A spin glass with local fields on the triangular lattice, repeating every 9 sites

The infinite triangular lattice consists of the integer points (x, y), with metric R² = x² + xy + y². Spins σ = ±1 have H = −Σ J σσ′ − Σ η σ, with bonds on the pairs at R² = 1. The couplings have periods (3,0) and (0,3). Counting x from 0 along each row, the rows y = 0 to 2 of a cell are abc, def, ghi. Two letters name a bond, which may cross into the next cell. Unless listed, J = 1 and η = 0.

Sample 1: J = −1 on bc, de, df, fh, fi; η = −1 on c.
Sample 2: J = −1 on ah, be, fi, gh; η = −1 on b; η = 1 on a, e, h; η = 2 on i.
Sample 3: J = −1 on ag, bh, df, ef, eg, fh; η = 1 on d, f, h; η = −2 on c.
Sample 4: J = −1 on bd, be; η = −1 on g; η = 1 on c; η = 2 on a, f, i.

Bound each sample's ground-state energy per cell, E₀, over all configurations of the infinite lattice.

Per cell, E = −S + 2W, where S is the sum of the strengths |J| and |η|, and W is that sum over the broken (positive) terms. A loop with a negative product of J, or a path [a…b] with a negative product of J and its two end fields, must break one of these terms. If such loops and paths are weighted so that those through each term add to at most its strength, their total weight is at most W. Those tried here repeat no letter, paths have at most 6 terms, and loops must close in the infinite lattice.

Sample 1 has S = 28. Its shortest candidates have 3 terms (adf, bce, bci, bde, deg, efh), and the best weights give W ≥ 4. Breaking ad, bc, de, ef in every cell would pay for these, but gives abdf no break. Allowing up to 4 terms (18 candidates) gives 5.
The certificate puts weight 1/2 on bde, bci, bce, deg, adif, abdf, acfd, cehf, efih, efhg. So E₀ ≥ −28 + 2·5 = −18.
Setting σ = −1 on the whole cell breaks bc, de, df, fh, fi, so W = 5 and E₀ = −18. The shortest loops and paths proved 80% of W. A ground state can break terms with spare strength only at zero density, and here these are ab, ac, ag, ah, bh, bi, cg, ci, dg, di, gh, gi, hi, c.

Sample 2 has S = 33. Its shortest candidates have 3 terms ([ab], [ah], [bh], [bi], abh, bce, bde, dfi, egh, fhi), and the best weights give W ≥ 5.
The certificate puts weight 1 on abh, bde, dfi, egh, [bi]. So E₀ ≥ −33 + 2·5 = −23.
Setting σ = +1 on the whole cell breaks ah, be, fi, gh, b (a single letter is a field), so W = 5 and E₀ = −23. Strength is spare on ac, ad, af, ag, bc, ce, cf, cg, ci, dg, ef, fh, gi, hi, a, e, h, i.

Sample 3 has S = 32. Its shortest candidates have 3 terms ([cf], [df], [fh], abh, acg, adf, agh, bhi, cef, deg, dfi, egh, fhi), and the best weights give W ≥ 6. Breaking ag, bh, cf, df, eg, fh in every cell would pay for these, but gives acef no break. Allowing up to 4 terms (41 candidates) gives 8.
The certificate puts weight 1 on adf, abh, cef, deg, fhi, acig, [cgh], [cbd]. So E₀ ≥ −32 + 2·8 = −16.
Setting σ = +1 on the whole cell breaks ag, bh, df, ef, eg, fh, c, so W = 8 and E₀ = −16. The shortest loops and paths proved 75% of W. Strength is spare on be, bi, di, eh, f.

Sample 4 has S = 35. Its shortest candidates have 3 terms ([ag], [cg], [gi], abd, bce), and the best weights give W ≥ 3.
The certificate puts weight 1 on abd, bce, [cg]. So E₀ ≥ −35 + 2·3 = −29.
Setting σ = +1 on the whole cell breaks bd, be, g, so W = 3 and E₀ = −29. Strength is spare on ac, af, ag, ah, bh, bi, cf, ci, de, df, dg, di, ef, eg, eh, fh, fi, gh, gi, hi, a, f, i.

All this took 0.1 s.